Casimir bounds for Mn₁₄ as a 14-site fragment of the square lattice

All 14 sites are Mn²⁺ (s = 5/2). H = Σ J Sᵢ·Sⱼ over 18 bonds (model values, cm⁻¹):
J = 6 on 1–2, 2–3, 4–7, 6–8, 7–9, 8–11, 12–13, 13–14
J = 1 on 1–4, 2–5, 3–6, 4–5, 5–6, 9–10, 9–12, 10–11, 10–13, 11–14
Bound E₀, the lowest of its 7.8×10¹⁰ energies, by splitting H into solvable pieces.

Bounds are rounded outwards (lower ones down, upper ones up). Gaps, the slack and its shares come from the printed numbers.

If H is a sum of pieces, E₀ is at least the sum of their lowest eigenvalues. S(A) sums the spins on the sites A, so S(A)² = Σ s(s+1) + 2Σ Sᵢ·Sⱼ. Two such spins of sizes a and b, coupled to c (written a ⊗ b → c), have S(A)·S(B) = [c(c+1) − a(a+1) − b(b+1)]/2. Images are under the 4 symmetries generated by (1 3)(4 6)(7 8)(9 11)(12 14) and (1 12)(2 13)(3 14)(4 9)(5 10)(6 11).

Minimizing each bond, E₀ ≥ −8×6×(5/2)×(5/2 + 1) − 10×(5/2)×(5/2 + 1) = −507.5. That would need S₂·S(1,3,5) = −3×8.75 = −26.25, below its minimum −21.25.

A star is a site with some of its neighbours. A linear program shares the couplings among stars:
  S₂·S(1,3,5) ≥ −(5/2)×(15/2 + 1) = −21.25; likewise S₁₃·S(10,12,14)
  S₄·S(1,5,7) ≥ −(5/2)×(15/2 + 1) = −21.25; likewise S₆·S(3,5,8), S₉·S(7,10,12) and S₁₁·S(8,10,14)
  5 S₂·S(1,3) ≥ −5×(5/2)×(5 + 1) = −75; likewise S₁₃·S(12,14)
  5 S₇·S(4,9) ≥ −5×(5/2)×(5 + 1) = −75; likewise S₈·S(6,11)
Pairs in several pieces get their full J: 5 + 1 = 6 on 1–2, 4–7 (and pairs equivalent by symmetry). So E₀ ≥ −2×21.25 − 4×21.25 − 2×75 − 2×75 = −427.5. Bicliques such as S(1,5)·S(2,4) gain nothing.

Any state's mean energy bounds E₀ from above. A collinear state with 2, 4, 6, 9, 11, 13 down satisfies every bond and gives −8×37.5 − 10×6.25 = −362.5. In a coupled state Sᵢ acts as gᵢS(A) (projection theorem), with g = 1 at first. Joining A to B adds the energy K times the product S(A)·S(B), where K = Σ J gᵢgⱼ over the bonds between them:
  Align S(1,3) to 5: g = 1/2.
  Align S(4,9) to 5: g = 1/2.
  Align S(5,10) to 5: g = 1/2.
  Align S(6,11) to 5: g = 1/2.
  Align S(12,14) to 5: g = 1/2.
  S(1,3) with S₂, 5 ⊗ 5/2 → 5/2: product (8.75 − 30 − 8.75)/2 = −15, K = 2×6×(1/2) = 6, energy −90; g scales by (30 − 15)/8.75 = 12/7 and −5/7.
  S(12,14) with S₁₃, 5 ⊗ 5/2 → 5/2: product (8.75 − 30 − 8.75)/2 = −15, K = 2×6×(1/2) = 6, energy −90; g scales by (30 − 15)/8.75 = 12/7 and −5/7.
  S(1,2,3) with S(5,10), 5/2 ⊗ 5 → 15/2: product (63.75 − 8.75 − 30)/2 = 12.5, K = 1×(−5/7)×(1/2) = −5/14, energy −125/28; g scales by (8.75 + 12.5)/63.75 = 1/3 and 2/3.
  S(1,2,3,5,10) with S(12,13,14), 15/2 ⊗ 5/2 → 10: product (110 − 63.75 − 8.75)/2 = 18.75, K = 1×(−5/7)×(1/3) = −5/21, energy −125/28; g scales by (63.75 + 18.75)/110 = 3/4 and 1/4.
  S(6,11) with S₈, 5 ⊗ 5/2 → 5/2: product (8.75 − 30 − 8.75)/2 = −15, K = 2×6×(1/2) = 6, energy −90; g scales by (30 − 15)/8.75 = 12/7 and −5/7.
  S(1,2,3,5,10,12,13,14) with S(6,8,11), 10 ⊗ 5/2 → 15/2: product (63.75 − 110 − 8.75)/2 = −27.5, K = 2×1×(3/14)×(6/7) + 2×1×(1/4)×(6/7) = 39/49, energy −2145/98; g scales by (110 − 27.5)/63.75 = 22/17 and −5/17.
  S(4,9) with S₇, 5 ⊗ 5/2 → 5/2: product (8.75 − 30 − 8.75)/2 = −15, K = 2×6×(1/2) = 6, energy −90; g scales by (30 − 15)/8.75 = 12/7 and −5/7.
  S(1,2,3,5,6,8,10…14) with S(4,7,9), 15/2 ⊗ 5/2 → 5: product (30 − 63.75 − 8.75)/2 = −21.25, K = 2×1×(33/119)×(6/7) + 2×1×(11/34)×(6/7) = 858/833, energy −2145/98.
So E₀ ≤ −4×90 − 2×125/28 − 2×2145/98 = −40445/98, with S = 5.

method | certified E₀ | relative gap to −417.34
18 bonds | ≥ −507.50 | 22%
+ 38 stars | ≥ −427.50 | 2.4%
+ 4 bicliques | ≥ −427.50 | 2.4%
+ mixtures of S(A)², S(B)², S(A)·S(B) on pairs, ≤ 6 connected sites, stars or bicliques (0.4 s) | ≥ −427.50 | 2.4%
SDP, ⟨O†O⟩ ≥ 0 for O linear in the spins (29 moments, <0.1 s) | ≥ −507.51 | 22%
SDP, O quadratic (1137 moments, 2 s) | ≥ −417.81 | 0.11%
collinear | ≤ −362.50 | 13%
coupled | ≤ −412.70 | 1.1%
matrix-product state (80 multiplets kept, S = 5, 4 s) | ≤ −417.34 | 0

Uncertified ⟨Sᵢ·Sⱼ⟩, averaged over images, in the matrix-product state (coupled state in brackets): −7.43 (−7.50) on 1–2, −5.95 (−5.05) on 1–4, −5.66 (−4.46) on 2–5, −6.41 (−5.89) on 4–5, −7.43 (−7.50) on 4–7. The last split's slack, −417.34 + 427.5 = 10.16, divides among its pieces by how far their means in that state (from unrounded correlations) exceed their minima:
piece | mean | minimum | share with images
S₄·S(1,5,7) | −19.79 | −21.25 | 57%
S₂·S(1,3,5) | −20.51 | −21.25 | 15%
5 S₂·S(1,3) | −74.28 | −75 | 14%
5 S₇·S(4,9) | −74.31 | −75 | 14%